Two strictly correlated electrons in a dome-shaped dot with a Gaussian core

In the continuous plane, two electrons have a density ρ that is the sum of a part ∝ exp(−r²), holding 0.25, and a part ∝ (1 − r²/16) for r < 4, holding 1.75. Pairs at distance d repel with w = 1/d. V is the least mean repulsion of any plan, a joint distribution of the two positions with density ρ.

Bounds on the repulsion are rounded outwards (lower ones down, upper ones up). Gaps come from the printed numbers.

The distance is at most r₁ + r₂, with equality on opposite sides of the centre. Its mean is therefore at most ∫rρ ≈ 0.25·0.8862 + 1.75·(32/15) ≈ 3.955, and as w is falling and convex, V ≥ w(∫rρ) ≥ 0.252. Placing the second electron at −r₁ gives V ≤ ∫ρ/(4r) ≤ 0.403. Convexity also makes it best to match small radii with large ones, since swapping partners brings two distances closer together whenever one pair has both larger radii. With N(r) the mean number within r, the optimal plan has N(r₁) = t and N(r₂) = 2 − t, for t uniform in (0, 1). The two radii meet at r = 1.98.

To bound its energy, cut t into K equal slices. Since w is convex, a pair's mean repulsion in a slice is at least w at its mean distance (Jensen), and at most the chord of w there, drawn across all distances that the positions' ranges allow (w at the least, if they are unbounded). For K = 5, with the chords from unrounded radii:
t | inner radius | outer radius | mean distance | repulsion ≥ | ≤
0 to 0.2 | 0 to 0.695 | 3.25 to ∞ | 0.4520 + 3.516 | 0.2520 | 0.3073
0.2 to 0.4 | 0.695 to 1.05 | 2.89 to 3.25 | 0.8776 + 3.065 | 0.2536 | 0.2558
0.4 to 0.6 | 1.05 to 1.37 | 2.58 to 2.89 | 1.2129 + 2.7304 | 0.2535 | 0.2553
0.6 to 0.8 | 1.37 to 1.68 | 2.28 to 2.58 | 1.529 + 2.426 | 0.2528 | 0.2544
0.8 to 1 | 1.68 to 1.98 | 1.98 to 2.28 | 1.8340 + 2.1313 | 0.2521 | 0.2537

Averaging over the slices, with the last upper bound standing for V in gap/V:
K | V ≥ | V ≤ | gap/V | time
1 | 0.252 | 0.505 | 100% | <0.01 s
2 | 0.252 | 0.315 | 25% | <0.01 s
5 | 0.25280 | 0.26530 | 4.9% | 0.01 s
20 | 0.25285 | 0.25415 | 0.51% | 0.04 s
100 | 0.252853 | 0.252958 | 0.042% | 0.1 s
500 | 0.2528539 | 0.2528628 | 0.0035% | 0.6 s

The dual certificate is the Kantorovich potential u, with u′(r) = w′(r + f), where f is the partner's radius, and u(∞) = 0. Then u(r₁) + u(r₂) − w(d) is greatest on the plan, where it equals 0.505, so V = ∫ρu − 0.505. Uncertified values:
r | N(r) | f | w(r + f) | u(r) | u(f)
0.15 | 0.010 | 3.8421 | 0.250 | 0.496 | 0.260
0.33 | 0.050 | 3.65 | 0.251 | 0.484 | 0.272
0.59 | 0.149 | 3.37 | 0.253 | 0.468 | 0.290
0.88 | 0.300 | 3.06 | 0.254 | 0.449 | 0.310
1.1 | 0.430 | 2.84 | 0.254 | 0.435 | 0.324
1.4 | 0.617 | 2.55 | 0.253 | 0.416 | 0.342
1.6 | 0.746 | 2.36 | 0.253 | 0.403 | 0.355
1.8 | 0.877 | 2.165 | 0.252 | 0.390 | 0.367
2.1 | 1.079 | 1.87 | 0.252 | 0.371 | 0.386
2.4 | 1.282 | 1.56 | 0.253 | 0.352 | 0.406
2.9 | 1.606 | 1.04 | 0.254 | 0.320 | 0.439
3.4 | 1.865 | 0.559 | 0.253 | 0.288 | 0.470